Finite-size gap criteria for a qutrit chain with a matrix-product ground state

On an infinite chain with the states |0⟩, |1⟩, |2⟩, Ω has amplitudes ⋯A(s₁)A(s₂)⋯, where
A(0) = [[1,1], [0,0]]
A(1) = [[0,1], [1,0]]
A(2) = [[0,0], [1,0]]
In H = Σhᵢ, each h projects 2 adjacent sites on the kernel of their density matrix in Ω. Bound the bulk gap Δ.

All bounds are rounded outwards (lower ones down, upper ones up). The percentage width comes from the printed bounds, as does the percentage after “at least”, which is rounded down.

The entries of A(s₁)A(s₂) give the 2-site states that occur in Ω:
(1,1): |00⟩ + |01⟩ + |02⟩ + |11⟩ + |12⟩
(1,2): |00⟩ + |01⟩
(2,1): |10⟩ + |20⟩
(2,2): |10⟩ + |11⟩ + |20⟩ + |21⟩
They span 4 of 9 dimensions. Products of length 2 span all 2×2 matrices and 3 sites have exactly 4 zero-energy states. So on any longer stretch those differ only by their end indices, and Ω is the infinite chain's only one. The range of h is the orthogonal complement, spanned by these orthogonal vectors (squared norms in brackets):
φ₁ = |22⟩ (1)
φ₂ = |00⟩ − |01⟩ (2)
φ₃ = |02⟩ − |12⟩ (2); φ₄ = |02⟩ − 2|11⟩ + |12⟩ + 2|21⟩ (10)
φ₅ = |10⟩ − |20⟩ (2)

H² is H plus anticommutators, and only those of overlapping terms can be negative. Projectors obey {h₁,h₂} ≥ −c(h₁ + h₂), where c² is the largest eigenvalue x < 1 of h₁h₂. Its distinct blocks with such an x above 0:
On the 22 states connected to |000⟩ h₁ and h₂ have ranks 12 and 12; (25x − 2)(x − 1)⁵(10000x⁵ − 22100x⁴ + 17925x³ − 6626x² + 1102x − 64) = 0; x = 0.860
So c ≤ 0.928: H² ≥ (1 − 2c)H has coefficient −0.856 and fails.

Finite-size criteria. Let εₘ be the least nonzero level of m consecutive terms. Here ε₅ ≥ 0.0487, so for weights wⱼ the translates of (Σwⱼhⱼ)² sum to at least ε₅(Σwⱼ)²H/5, by Cauchy–Schwarz. That sum counts the products of terms n apart with weight qₙ = Σwⱼwⱼ₊ₙ. Compared with q₁H², it lacks only products of commuting terms, which are ≥ 0, and h² = h bounds its excess.
Knabe's flat weights: w = (1, 1, 1, 1, 1), q = (5, 4, 3, 2, 1), so 4H² + H ≥ (5²/5)·0.0487H, which is empty unless ε₅ > 1/5.
Gosset and Mozgunov's j(m + 1 − j): w = (5, 8, 9, 8, 5), q = (259, 224, 154, 80, 25), so 224H² + 35H ≥ (35²/5)·0.0487H, which is empty unless ε₅ > 1/7.

The transfer map E(X) = ΣA(s)XA(s)ᵀ is [[1,1,1,2], [0,0,1,0], [0,1,0,0], [2,0,0,0]] on X₁₁,X₁₂,X₂₁,X₂₂. From (x + 1)(x − 1)(x² − x − 4) = 0 its top eigenvalue is λ = (1 + √17)/2, with left eigenvector L = [[1,0.6404], [0.6404,0.7808]] and right R = diag(1, 0.7808). The next in modulus is −1.56, so the correlation length is 2.02.

Upper bound. Superpose, with phases zˣ = e^(ikx), the states in which site x has B in place of A, where B(0) = 2e₁₂ − e₂₁, B(1) = 3e₁₂ − 3e₂₁, B(2) = −4e₂₁ in matrix units eᵢⱼ. A term of H feels only the copies with B under it, and each φ with N ≠ 0 contributes (from unrounded λ, L and R, here and below):
φ | N = ⟨φ|BA + zAB⟩ | tr(N†LNR)/‖φ‖²
φ₂ | (−2+2z)e₁₁ − ze₁₂ − e₂₁ | 6.062 − 5.281 cos k
φ₃ | −e₁₁ | 0.5000
φ₄ | (−1−2z)e₁₁ − 2e₂₂ | 0.7438 + 0.4000 cos k
φ₅ | −ze₁₁ + e₂₁ + e₂₂ | 1.195 − 0.6404 cos k
The sum 8.501 − 5.521 cos k, over λ²tr(LR) = 10.56, is the energy per site: 1.328 at k = π. Less their component −0.534 along Ω, copies 0,1,2,3 sites apart overlap by 7.10, −5.61, 3.52, −2.16, and the Fourier sum of all overlaps is the squared norm per site, 36.53. So Δ ≤ 0.0364. The single mode Σₓe^(ikx)(Oₓ − ⟨O⟩)Ω with O = |2⟩⟨2| and k = π gives 0.376. Optimizing B on 1, 2, 3, 4, 5 sites (8, 24, 72, 216, 648 parameters, 2 s) gives Δ ≤ 0.0351, 0.0266, 0.0260, 0.0259, 0.0258 at k = π.

The lower bounds from each length follow, but no length makes a finite-size criterion positive. A semidefinite program also finds a γ for which H² − γH splits into positive m-term pieces and positive distant products, so Δ ≥ γ.
m | largest matrix | εₘ ≥ | unknowns in the program | γ | seconds
2 | 22 | 0.0724 | 6 | fails (≈ −0.59) | 0.02
3 | 80 | 0.0714 | 197 | fails (≈ −0.022) | 0.1
4 | 242 | 0.0518 | 2927 | 0.0232 | 7
5 | 728 | 0.0487 | – | not run | 0.4

So 0.0232 ≤ Δ ≤ 0.0258, a width of 10% of the upper bound. The level ε₅ exceeds Δ by at least 88%.

Multiplying A(0) by t and rebuilding h gives these brackets, from γ on 3 terms and B on 4 sites:
t | correlation length | Δ
1/3 | 13.4 | 0 to 0.0000475
1/2 | 6.33 | 0 to 0.000747
1 | 2.02 | 0 to 0.0259
2 | 0.838 | 0.130 to 0.139
3 | 0.564 | 0.204 to 0.207